Rydberg blockade on a 28-site patch of the square lattice, at detuning Δ = 0

28 atoms sit on a square grid of spacing 1 (dots are empty):
  .  1  .  .  2  .
  3  4  5  6  7  8
  9 10 11 12 13 14
 15 16 17 18 19 20
 21 22 23 24 25 26
  . 27  .  . 28  .
A radius of 2.1 blockades 112 pairs. No such pair may be doubly excited. In units of half the Rabi frequency, H = −Σ σˣᵢ − Δk on the allowed configurations, where k counts excited atoms and Δ = 0. Bound the lowest energy E₀.

Bounds, including those on Hψ/ψ, ⟨k⟩ and the cliques' levels, are rounded outwards (lower ones down, upper ones up). Widths come from the printed bounds.

Keeping the blockade only inside the cliques {1,3,4,5,10}, {2,6,7,8,13}, {9,15}, {11,12,17,18}, {14,20}, {16,21,22,23,27}, {19,24,25,26,28} enlarges the space, which can only lower the energy. Each clique is then a superatom whose drive grows as √size, with lowest level −√5 > −2.237, −√4 = −2 and −√2 > −1.415, so E₀ ≥ −4×2.237 − 2 − 2×1.415 = −13.778.

Off-diagonal elements are ≤ 0, so E₀ ≥ min Hψ/ψ for any ψ > 0 (Barta). The N(k) configurations with k excitations leave at most F(k) atoms free to be excited. Take ψ = 0.5ᵏ. Then Hψ/ψ (last column) is lowest for an excited set that leaves the most free:
k | N | such a set | its free atoms | F | −k/0.5 − 0.5F ≥
0 | 1 | {} | {1…28} | 28 | −14
1 | 28 | {1} | {2,6,7,8,9,11…28} | 23 | −13.5
2 | 266 | {1,2} | {9,11,12,14…28} | 18 | −13
3 | 1072 | {1,9,27} | {2,6,7,8,12,13,14,17,18,19,20,24,25,26,28} | 15 | −13.5
4 | 1887 | {1,2,9,27} | {12,14,17,18,19,20,24,25,26,28} | 10 | −13
5 | 1356 | {1,2,11,15,27} | {14,19,20,24,25,26,28} | 7 | −13.5
6 | 356 | {1,2,9,12,20,28} | {22,23,27} | 3 | −13.5
7 | 28 | {1,2,9,12,20,22,28} | {} | 0 | −14
So this ψ gives E₀ ≥ −14.00. From above, ψ = 0.4ᵏ weights the rows by N×0.16ᵏ, mostly k = 0 (5.5%), k = 1 (24.8%), k = 2 (37.7%), k = 3 (24.3%) and k = 4 (6.8%). The unrounded weights give ⟨k⟩ ≥ 2.046, so E₀ ≤ −(2/0.4)⟨k⟩ ≤ −10.23.

Now let ψ be any function of k. Barta gives E₀ ≥ −13.29 if every ratio r(k) = ψ(k+1)/ψ(k) has F(k)r(k) ≤ 13.29 − k/r(k−1). Rounding each down:
  r(0) = 13.29/28 → 0.474
  r(1) = (13.29 − 1/0.474)/23 → 0.486
  r(2) = (13.29 − 2/0.486)/18 → 0.509
  r(3) = (13.29 − 3/0.509)/15 → 0.493
  r(4) = (13.29 − 4/0.493)/10 → 0.517
  r(5) = (13.29 − 5/0.517)/7 → 0.516
  r(6) = (13.29 − 6/0.516)/3 → 0.554
and finally 13.29 − 7/0.554 ≈ 0.65 ≥ 0. This is a tridiagonal eigenproblem with squared off-diagonals (k+1)F(k) = 28, 46, 54, 60, 50, 42, 21. Rayleigh's upper bound replaces F(k) by its mean (k+1)N(k+1)/N(k), giving 28, 2²×266/28 ≈ 38.0, 3²×1072/266 ≈ 36.3, 4²×1887/1072 ≈ 28.2, 5²×1356/1887 ≈ 18.0, 6²×356/1356 ≈ 9.45, 7²×28/356 ≈ 3.85.

Or each excited atom brings its own factor:
atoms | neighbours | factor | true occupation ≈
1, 2, 27, 28 | 1: {3,4,5,10} | 0.63 | 0.23
3, 8, 21, 26 | 3: {1,4,5,9,10,15} | 0.42 | 0.07
9, 14, 15, 20 | 9: {3,4,10,11,15,16,21} | 0.62 | 0.12
4, 7, 22, 25 | 4: {1,3,5,6,9,10,11,16} | 0.43 | 0.06
5, 6, 23, 24 | 5: {1,3,4,6,7,10,11,12,17} | 0.43 | 0.05
10, 13, 16, 19 | 10: {1,3,4,5,9,11,12,15,16,17,22} | 0.26 | 0.02
11, 12, 17, 18 | 11: {4,5,6,9,10,12,13,16,17,18,23} | 0.5 | 0.07
Of the 4994 configurations, none is worse than the first of these three:
  none excited, all free: −4×0.63 − 4×0.42 − 8×0.43 − 4×0.62 − 4×0.26 − 4×0.5 ≥ −13.160
  {1,7,11,15,20,24,27} excited, none free: −2/0.63 − 2/0.43 − 1/0.5 − 2/0.62 ≥ −13.052
  {3,7,11,20,21,24} excited, none free: −2/0.42 − 2/0.43 − 1/0.5 − 1/0.62 ≥ −13.026
So E₀ ≥ −13.160, against −14.00 with one factor.

Barta's and Rayleigh's bounds, each optimized separately, with parameters counted after symmetry and widths relative to the 10.6122 that driving provably gains:
  ψ(k), from the two tridiagonal eigenvalues (7 parameters): [−13.2809, −10.2796], 28%
  a factor per excited atom (7 parameters): [−13.0980, −10.5598], 24%
  × a function of k (13 parameters): [−11.9242, −10.5747], 13%
  × a factor per free atom (19 parameters): [−10.8910, −10.6094], 2.7%
  × pair factors at distance 2 in the blockade graph (59 parameters, 0.5 s): [−10.7249, −10.6107], 1.1%
  eigenvector (all 4994 configurations): [−10.6123, −10.6122]

Elsewhere ψ(k) gives [−5.63, −5.06] at Δ = −4, [−21.71, −16.70] at Δ = 2 and [−141.05, −140.19] at Δ = 20. For large Δ the ends approach −7Δ − 21/Δ and −7Δ − 3.85/Δ.